A one-dimensional cluster A₂B with contact forces

The real line holds two bosons A of mass 2 and one particle B of mass 1. H = Σpᵢ²/2mᵢ + Σgᵢⱼδ(xᵢ − xⱼ) over three pairs (ħ = 1), where g(AA) = 1 and g(AB) = −2. Is A₂B stable, and where is the bottom E of its spectrum?

Decimal bounds, including those on the margin of stability, are rounded outwards (lower ones down, upper ones up). Percentages come from the printed bounds.

A pair of reduced mass μ has the cusp exp(−κ|x|), with κ = −μg: κ(AA) = −1 × 1 = −1 and κ(AB) = 2 × 2/3 = 4/3. So AB is bound at −½ × 4/3 × 2 = −4/3.

Hall–Post: the internal kinetic energy is the sum of the pairs' relative ones with weights (mᵢ + mⱼ)/5, and each weight divides that pair's energy. Dropping the AA repulsion leaves E ≥ −2 × (4/3)/(3/5) = −40/9 ≥ −4.4445.

Barta: E is at least the least Hψ/ψ of any positive ψ. The product ψ of the three cusps cancels every δ, and decays in each gap at the rate a = Σκ of the pairs spanning it. With vᵢ = −∂ᵢ ln ψ/mᵢ, the two orderings up to reflection have
ordering | a | v | Hψ/ψ = −Σ½mv² | probability
AAB | 1/3, 8/3 | −1/6, −7/6, 8/3 | −1/36 − 49/36 − 32/9 = −89/18 | 1/5
ABA | 1/3, 1/3 | −1/6, 0, 1/6 | −1/36 − 1/36 = −1/18 | 4/5
The least value, in AAB, proves E ≥ −89/18 ≥ −4.9445. The probabilities go as 1/Πa, halved for ABA with no separate mirror image, and averaging gives E ≤ −31/30 ≤ −1.0333.

The v need not be a gradient. Squaring ∂ᵢ + mᵢvᵢ proves E ≥ −max Σ½mv² whenever the separation speeds of two neighbours, before and after their exchange, add up to at least −2g: −2 for AA and 4 for AB. The optimum rounds to this, with v reversed and negated in mirror images.
ordering | v | Σ½mv²
AAB | 0, −0.95, 1.89 | 2.68855
ABA | −1.16, 0, 1.16 | 2.6912
In AAB, for instance, AA has 2 × (−0.95) = −1.9 and AB has 2.84 + 1.16 = 4 with ABA. Hence E ≥ −2.6912.

For an upper bound, let the rate in a gap depend freely on the two groups that it separates: a = 1.2 for A–AB and 2.3 for B–A₂.
ordering | probability | v | Σ½mv² | contacts Σga
AAB | 0.5106 | −0.6, −0.55, 2.3 | 3.308 | 1.2 − 4.6 = −3.4
ABA | 0.4894 | −0.6, 0, 0.6 | 0.7200 | −2.4 − 2.4 = −4.8
The unrounded entries give E ≤ −2.0438, and sums of 3, 8 and 24 such functions, with identical particles told apart and then symmetrized, give −2.1641, −2.1907 and −2.1966 (0.82 s).

Against E ≤ −2.1966, relative gaps are 102% for Hall–Post, 125% for Barta and 22% for the unrounded v, whose bound is −2.6894 (8 ms). Dropping the AA repulsion lowers that to −3.056. Uncertified, the optimum's multipliers (and the trial state) give probability 0.710 (0.566) to AAB and 0.290 (0.434) to ABA, while ⟨δ⟩ is under 0.01 (0.50) for AA and 1.34 (1.22) for AB.

Thresholds are −4/3 for A + AB and 0 for B + A₂. So A₂B is stable, by at least 0.8632 and at most 1.3561, against A + AB.